Barta and Temple with polynomials for a Coulomb-plus-linear potential in a ball

(a) A particle in the unit ball, with ψ = 0 on the boundary, has H = −∇² + V with V = 1/r + 20r (ħ²/2m = 1). E₀ is its lowest energy. Enclose E₀.
(b) As in (a), with V = 1/r + 30r.

Bounds are rounded outwards (lower ones down, upper ones up), the second level without V is rounded down, and energy variances are rounded up. Gaps and percentages come from the rounded numbers as printed.

(a) The ground state has no node, so work among radial states. Here ∇²ψ = ψ″ + 2ψ′/r, with weight r².

If ψ > 0 inside, Barta's inequality gives E₀ ≥ inf U, where U = Hψ/ψ.

For ψ = (1 − r)(1 − r/2) = 1 − 3r/2 + r²/2, Hψ = 4/r − 9/2 + 41r/2 − 30r² + 10r³, and
  r(2 − r)(U − 79/4) = 8 − 81r/2 + 239r²/4 − 20r³ = (r − 2/5)²(871/32 − 20r) + (529/32)(r − 54/115)² ≥ 0
so E₀ ≥ 79/4 = 19.75.

Without V the second level of this sector is 4π² > 39. As
  r(V − 44/5) = 1 − 44r/5 + 20r² = 20(r − 11/50)² + 4/125 ≥ 0
H's second level is E₁ ≥ 39 + 44/5 > 47 = ρ. If E₁ ≥ ρ, then (H − E₀)(H − ρ) ≥ 0, so a state of mean energy η < ρ and variance σ² gives Temple's bounds η − σ²/(ρ − η) ≤ E₀ ≤ η.

For ψ = 1 − 2r² + r³, (H − 22)ψ = 1/r − 10 + 6r + 45r² − 62r³ + 20r⁴. Averaging over the normalized measure, ⟨rⁿ⟩ = 3/(n + 3). Then
  ‖ψ‖² = ⟨1 − 4r² + 2r³ + 4r⁴ − 4r⁵ + r⁶⟩ = 1 − 12/5 + 1 + 12/7 − 3/2 + 1/3 = 31/210
  (ψ, (H − 22)ψ) = ⟨1/r − 10 + 4r + 66r² − 84r³ − 64r⁴ + 169r⁵ − 102r⁶ + 20r⁷⟩ = 3/2 − 10 + 3 + 198/5 − 42 − 192/7 + 507/8 − 34 + 6 = 13/280
  ‖(H − 22)ψ‖² = ⟨1/r² − 20/r + 112 − 30r − 988r² + 1820r³ + 881r⁴ − 5340r⁵ + 5644r⁶ − 2480r⁷ + 400r⁸⟩ = 3 − 30 + 112 − 45/2 − 2964/5 + 910 + 2643/7 − 4005/2 + 5644/3 − 744 + 1200/11 = 1381/1155
so η = 22 + (13/280)/(31/210) = 2767/124 and σ² = (1381/1155)/(31/210) − (39/124)² < 8.01. Thus E₀ ≥ 2767/124 − 8.01/(47 − 2767/124) > 21.99.

So 21.99 ≤ E₀ ≤ 22.32, a gap of 3.3% of the kinetic energy (10.1). Numerically (uncertified) E₀ ≈ 22.106. On the same scale the lower bounds 19.75 and 21.99 miss it by 23% and 1.1%, and the upper by 2.1%.

(b) For ψ = (1 − r)(1 − r/2) = 1 − 3r/2 + r²/2, Hψ = 4/r − 9/2 + 61r/2 − 45r² + 15r³, and
  r(2 − r)(U − 71/3) = 8 − 145r/3 + 251r²/3 − 30r³ = (r − 1/3)²(333/8 − 30r) + (529/24)(r − 9/23)² ≥ 0
so E₀ ≥ 71/3 > 23.66.

As
  r(V − 54/5) = 1 − 54r/5 + 30r² = 30(r − 9/50)² + 7/250 ≥ 0
H's second level is E₁ ≥ 39 + 54/5 > 49 = ρ.

For ψ = 1 − 2r² + r³, (H − 27)ψ = 1/r − 15 + 16r + 55r² − 87r³ + 30r⁴. Averaging over the normalized measure, ⟨rⁿ⟩ = 3/(n + 3). Then
  ‖ψ‖² = ⟨1 − 4r² + 2r³ + 4r⁴ − 4r⁵ + r⁶⟩ = 1 − 12/5 + 1 + 12/7 − 3/2 + 1/3 = 31/210
  (ψ, (H − 27)ψ) = ⟨1/r − 15 + 14r + 86r² − 134r³ − 64r⁴ + 229r⁵ − 147r⁶ + 30r⁷⟩ = 3/2 − 15 + 21/2 + 258/5 − 67 − 192/7 + 687/8 − 49 + 9 = 13/280
  ‖(H − 27)ψ‖² = ⟨1/r² − 30/r + 257 − 370r − 1568r² + 4430r³ − 659r⁴ − 8610r⁵ + 10869r⁶ − 5220r⁷ + 900r⁸⟩ = 3 − 45 + 257 − 555/2 − 4704/5 + 2215 − 1977/7 − 12915/4 + 3623 − 1566 + 2700/11 = 4583/1540
so η = 27 + (13/280)/(31/210) = 3387/124 and σ² = (4583/1540)/(31/210) − (39/124)² < 20.1. Thus E₀ ≥ 3387/124 − 20.1/(49 − 3387/124) > 26.38.

So 26.38 ≤ E₀ ≤ 27.32, a gap of 9.0% of the kinetic energy (10.4). Numerically (uncertified) E₀ ≈ 26.722. On the same scale the lower bounds 23.66 and 26.38 miss it by 29% and 3.3%, and the upper by 5.8%.